A lower bound worked in full for BePH₂, (3e, 4o)

The model geometry is Cs, with these bond lengths in Å: Be–P 2.09; each P–H 1.43. Angles: H1–P–H2 94°, H1–P–Be 91°. H is the Coulomb Hamiltonian of 3 electrons in the 4 natural orbitals of a ²A′ CASSCF/def2-SVP solution, with 9 inner orbitals (7 a′, 2 a″) kept full.

Orbitals (Cs labels; main atomic weights; outer means beyond the valence shells):
1 (a′): on P; P 3p 61%, P 3s 34%
2 (a′): on Be; Be 2s 62%, Be 2p 29%
3 (a″): σ*(P–H); P 3p 38%, H 1s 25%, non-valence 33%
4 (a′): partly outer

With E_pq = Σ_σ a†_pσ a_qσ, and leaving out the constant energy of the nuclei and inner orbitals, H = Σ h_pq E_pq + ½ Σ (pq|rs)(E_pq E_rs − δ_qr E_ps). The integrals below, rounded to whole millihartrees (mEh), define this finite model, whose lower bounds say nothing about the continuum. Those not related to them by permutation symmetry are zero.
h₁₁ = −1057, h₂₂ = −657, h₃₃ = −563, h₄₄ = −530, h₁₂ = 10, h₁₄ = −46, h₂₄ = 43
(11|11) = 466, (22|22) = 389, (33|33) = 482, (44|44) = 448, (11|22) = 178, (11|33) = 448, (11|44) = 434, (22|33) = 174, (22|44) = 205, (33|44) = 411
(12|12) = 7, (13|13) = 92, (14|14) = 94, (23|23) = 2, (24|24) = 9, (34|34) = 24
(11|12) = −30, (11|14) = 72, (11|24) = −31, (12|14) = −18, (12|22) = 21, (12|24) = 4, (12|33) = −26, (12|44) = −25, (13|23) = −6, (13|34) = 9, (14|22) = −23, (14|24) = −15, (14|33) = 53, (14|44) = 71, (22|24) = 22, (23|34) = −3, (24|33) = −28, (24|44) = −28

Enclose its lowest doublet energy E by a trial state and a certificate short enough to check.

Energy bounds are rounded outwards (lower ones down, upper ones up), and floors on eigenvalues and the certificate's constant are rounded down. Gaps come from the printed energies.

The determinant Φ with occupations |2100⟩ has E₀ = 2h₁₁ + h₂₂ + (11|11) + 2(11|22) − (12|12) = −1956. These orthogonal functions have its spin:
E₃₁²Φ/2, with coupling to Φ (13|13) = 92, lies −2h₁₁ + 2h₃₃ − (11|11) + (33|33) − 2(11|22) + 2(22|33) + (12|12) − (23|23) = 1001 above it
E₄₁²Φ/2, with coupling to Φ (14|14) = 94, lies −2h₁₁ + 2h₄₄ − (11|11) + (44|44) − 2(11|22) + 2(22|44) + (12|12) − (24|24) = 1088 above it
E₂₁E₄₁Φ, with coupling to Φ (12|14) = −18
E₄₁E₄₂Φ, with coupling to Φ (14|24) = −15
On Φ and these, H − E₀ has the lower triangle [0; 92, 1001; 94, 24, 1088; −18, −3, 37, 902; −15, 0, 25, −4, 1061]. The coefficients 1, −0.09, −0.08, 0.02, 0.02 give E ≤ −1956 − 16.9087/1.0153 ≤ −1972.65. Full CI, which is numerically exact, gives E ≤ −1972.813, so the correlation energy E₀ − E is 16.813 mEh.

On 3 electrons, H is a sum over pairs of K = (h + h′)/2 + v, where h and h′ act on the pair's two electrons and v is their repulsion. A doublet has on average 1.5 singlet and 1.5 triplet pairs. Each costs at least K's lowest eigenvalue for its spin (the D condition). The normalized pair 11 has 2×(−1057)/2 + 466 = −591.0, and 12 has (−1057 − 657)/2 + 178 ± 7. Here are K's blocks, as rounded lower triangles, each with a floor on its eigenvalues that was proved by exact elimination.
Singlet 11, 12, 14, 22, 24, 33, 44: [−591.0; −35.4, −672.0; 69.3, −27.5, −265.5; 7.0, 36.8, 5.7, −268.0; −25.5, −42.0, −35.0, 61.5, −379.5; 92.0, −8.5, 12.7, 2.0, −4.2, −81.0; 94.0, −21.2, 67.9, 9.0, −9.2, 24.0, −82.0] ≥ −699.2
Singlet 13, 23, 34: [−270.0; −27.0, −434.0; 39.0, −9.5, −111.5] ≥ −438.4
Triplet 12, 14, 24: [−686.0; 8.5, −453.5; 50.0, −5.0, −397.5] ≥ −694.8
Triplet 13, 23, 34: [−454.0; −15.0, −438.0; −21.0, 3.5, −159.5] ≥ −463.9
So E ≥ −1.5×699.2 − 1.5×694.8 = −2091.0, a gap of 703% of the correlation energy.

Holes give the Q condition. The full shell has the Fock elements F₁₁ = −1057 + 466 + 2×178 − 7 + 2×448 − 92 + 2×434 − 94 = 1336, F₂₂ = −657 + 389 + 2×178 − 7 + 2×174 − 2 + 2×205 − 9 = 828, F₃₃ = −563 + 482 + 2×448 − 92 + 2×174 − 2 + 2×411 − 24 = 1867, F₄₄ = −530 + 448 + 2×434 − 94 + 2×205 − 9 + 2×411 − 24 = 1891, F₁₂ = −80, F₁₄ = 144 and F₂₄ = −60, and the energy tr(h + F) = 3115. Its 5 holes have −F for h and the same repulsion, and form 4 singlet and 6 triplet pairs.
Singlet 11, 12, 14, 22, 24, 33, 44: [−202.0; −14.1, −356.0; 50.9, −34.0, −278.8; 7.0, 58.0, 5.7, −25.0; −25.5, −55.0, −20.0, 52.3, −465.8; 92.0, −8.5, 12.7, 2.0, −4.2, −451.5; 94.0, −21.2, 49.5, 9.0, −18.4, 24.0, −497.5] ≥ −536.0
Singlet 13, 23, 34: [−260.8; −12.0, −497.8; 26.0, −16.0, −504.5] ≥ −518.2
Triplet 12, 14, 24: [−370.0; 2.0, −466.8; 63.0, 10.0, −483.8] ≥ −513.3
Triplet 13, 23, 34: [−444.8; 0, −501.8; −8.0, 10.0, −552.5] ≥ −555.0
So E ≥ 3115 − 4×536.0 − 6×555.0 = −2359.0, a gap of 2297%.

Subtracting squares first does better. Let γ_pq = ⟨E_pq⟩ and Γ_pq,rs = Σ_στ ⟨a†_pσ a†_qτ a_sτ a_rσ⟩ = Γ_qp,sr = Γ_rs,pq in a real state, so that ⟨H⟩ = Σ h_pq γ_pq + ½ Σ (pr|qs) Γ_pq,rs. ‖B‖² is ⟨B†B⟩ summed over any spin components, P†_pq = a†_p↑a†_q↓ + a†_q↑a†_p↓ (one term if p = q), and σ_pq = a†_p σ a_q with Pauli's matrices.
s₁ = ‖P†₂₂ + 0.28P†₁₂‖² = 1.1568 − 0.0784γ₁₁ − 1.0784γ₂₂ − 0.56γ₁₂ + 0.0784Γ₁₂,₁₂ + 0.0784Γ₁₂,₂₁ + 0.5Γ₂₂,₂₂ + 0.56Γ₁₂,₂₂
s₂ = ‖σ₃₃‖² = 3γ₃₃ − 3Γ₃₃,₃₃
s₃ = ‖P†₁₁ + 0.09P†₃₃ + 0.09P†₄₄ − 0.02P†₂₄‖² = 1.017 − γ₁₁ − 0.0004γ₂₂ − 0.0081γ₃₃ − 0.0085γ₄₄ + 0.0036γ₂₄ + 0.5Γ₁₁,₁₁ + 0.0004Γ₂₄,₂₄ + 0.0004Γ₂₄,₄₂ + 0.00405Γ₃₃,₃₃ + 0.00405Γ₄₄,₄₄ − 0.04Γ₁₁,₂₄ + 0.09Γ₁₁,₃₃ + 0.09Γ₁₁,₄₄ − 0.0036Γ₂₄,₃₃ − 0.0036Γ₂₄,₄₄ + 0.0081Γ₃₃,₄₄
s₄ = ‖σ₁₁ − 0.62σ₁₄ + 0.06σ₄₁‖² = 3.0108γ₁₁ + 1.1532γ₄₄ − 3.72γ₁₄ − 3Γ₁₁,₁₁ − 0.776Γ₁₄,₁₄ − 0.388Γ₁₄,₄₁ + 3.36Γ₁₁,₁₄ + 0.2232Γ₁₁,₄₄
s₅ = ‖σ₄₄ − 0.5σ₂₄ − 0.38σ₁₁‖² = 0.4332γ₁₁ + 3.75γ₄₄ − 0.4332Γ₁₁,₁₁ + 0.76Γ₁₄,₁₄ + 1.52Γ₁₄,₄₁ − 0.5Γ₂₄,₂₄ − 0.25Γ₂₄,₄₂ − 3Γ₄₄,₄₄ − 0.38Γ₁₂,₁₄ − 0.76Γ₁₂,₄₁ + 3Γ₂₄,₄₄
s₆ = ‖P†₂₂ + 0.35P†₁₁‖² = 1.1225 − 0.1225γ₁₁ − γ₂₂ + 0.06125Γ₁₁,₁₁ + 0.5Γ₂₂,₂₂ + 0.35Γ₁₁,₂₂

In ⟨H⟩ − 164.4s₁ − 34.9s₂ − 543s₃ − 53.7s₄ − 40s₅ − 26.4s₆, these coefficients change:
constant: −1.1568×164.4 − 1.017×543 − 1.1225×26.4 ≥ −772.05
γ₁₁: −1057 + 0.0784×164.4 + 543 − 3.0108×53.7 − 0.4332×40 + 0.1225×26.4 ≈ −676.89
γ₂₂: −657 + 1.0784×164.4 + 0.0004×543 + 26.4 ≈ −453.09
γ₃₃: −563 − 3×34.9 + 0.0081×543 ≈ −663.3
γ₄₄: −530 + 0.0085×543 − 1.1532×53.7 − 3.75×40 ≈ −737.31
γ₁₂: 20 + 0.56×164.4 ≈ 112.06
γ₁₄: −92 + 3.72×53.7 ≈ 107.76
γ₂₄: 86 − 0.0036×543 ≈ 84.05
Γ₁₁,₁₁: 233 − 0.5×543 + 3×53.7 + 0.4332×40 − 0.06125×26.4 ≈ 138.31
Γ₁₂,₁₂: 178 − 0.0784×164.4 ≈ 165.11
Γ₁₂,₂₁: 7 − 0.0784×164.4 ≈ −5.89
Γ₁₄,₁₄: 434 + 0.776×53.7 − 0.76×40 ≈ 445.27
Γ₁₄,₄₁: 94 + 0.388×53.7 − 1.52×40 ≈ 54.04
Γ₂₂,₂₂: 194.5 − 0.5×164.4 − 0.5×26.4 = 99.1
Γ₂₄,₂₄: 205 − 0.0004×543 + 0.5×40 ≈ 224.78
Γ₂₄,₄₂: 9 − 0.0004×543 + 0.25×40 ≈ 18.78
Γ₃₃,₃₃: 241 + 3×34.9 − 0.00405×543 ≈ 343.5
Γ₄₄,₄₄: 224 − 0.00405×543 + 3×40 ≈ 341.8
Γ₁₁,₁₄: 144 − 3.36×53.7 ≈ −36.43
Γ₁₁,₂₂: 7 − 0.35×26.4 = −2.24
Γ₁₁,₂₄: −36 + 0.04×543 = −14.28
Γ₁₁,₃₃: 92 − 0.09×543 = 43.13
Γ₁₁,₄₄: 94 − 0.09×543 − 0.2232×53.7 ≈ 33.14
Γ₁₂,₁₄: −62 + 0.38×40 = −46.8
Γ₁₂,₂₂: 42 − 0.56×164.4 ≈ −50.06
Γ₁₂,₄₁: −36 + 0.76×40 = −5.6
Γ₂₄,₃₃: −6 + 0.0036×543 ≈ −4.05
Γ₂₄,₄₄: −56 + 0.0036×543 − 3×40 ≈ −174.05
Γ₃₃,₄₄: 24 − 0.0081×543 ≈ 19.6
Sharing each, unrounded, among its equal moments gives new integrals, and a new K.
Singlet 11, 12, 14, 22, 24, 33, 44: [−400.26; −2.81, −405.77; 12.34, −5.19, −207.79; −2.24, 4.22, 5.66, −254.89; −10.10, 7.94, −11.98, 60.83, −351.64; 43.13, −8.49, 12.73, 2.00, −2.86, 23.70; 33.14, −21.21, 138.51, 9.00, −93.35, 19.60, −53.71] ≥ −407.42
Singlet 13, 23, 34: [−130.09; −3.98, −382.20; 88.94, −9.99, −265.31] ≥ −383.12
Triplet 12, 14, 24: [−393.99; 0.41, −315.86; 0.06, 18.02, −389.20] ≥ −394.00
Triplet 13, 23, 34: [−314.09; 8.02, −386.20; −70.94, 3.99, −313.31] ≥ −393.99
So E ≥ −772.05 − 1.5×407.42 − 1.5×394.00 = −1974.18, a gap of 8.1%, and with the short trial state −1974.18 ≤ E ≤ −1972.65.

What each square buys, with the weights optimized afresh each time:
square | E ≥ with those up to it | E ≥ with all but it
s₁ | −2016.1 | −2020.1
s₂ | −2011.3 | −1975.5
s₃ | −2010.3 | −2004.9
s₄ | −1978.2 | −2010.3
s₅ | −1975.7 | −1977.9
s₆ | −1974.2 | −1975.7

A semidefinite program over all squares of aa, a†a† and a†a (DQG) certifies −1972.940 (a gap of 0.76%, in 0.06 s). Adding T1 and T2′, the sums of two squares of cubic operators whose three-electron terms cancel, gives −1972.814 (exact but for rounding).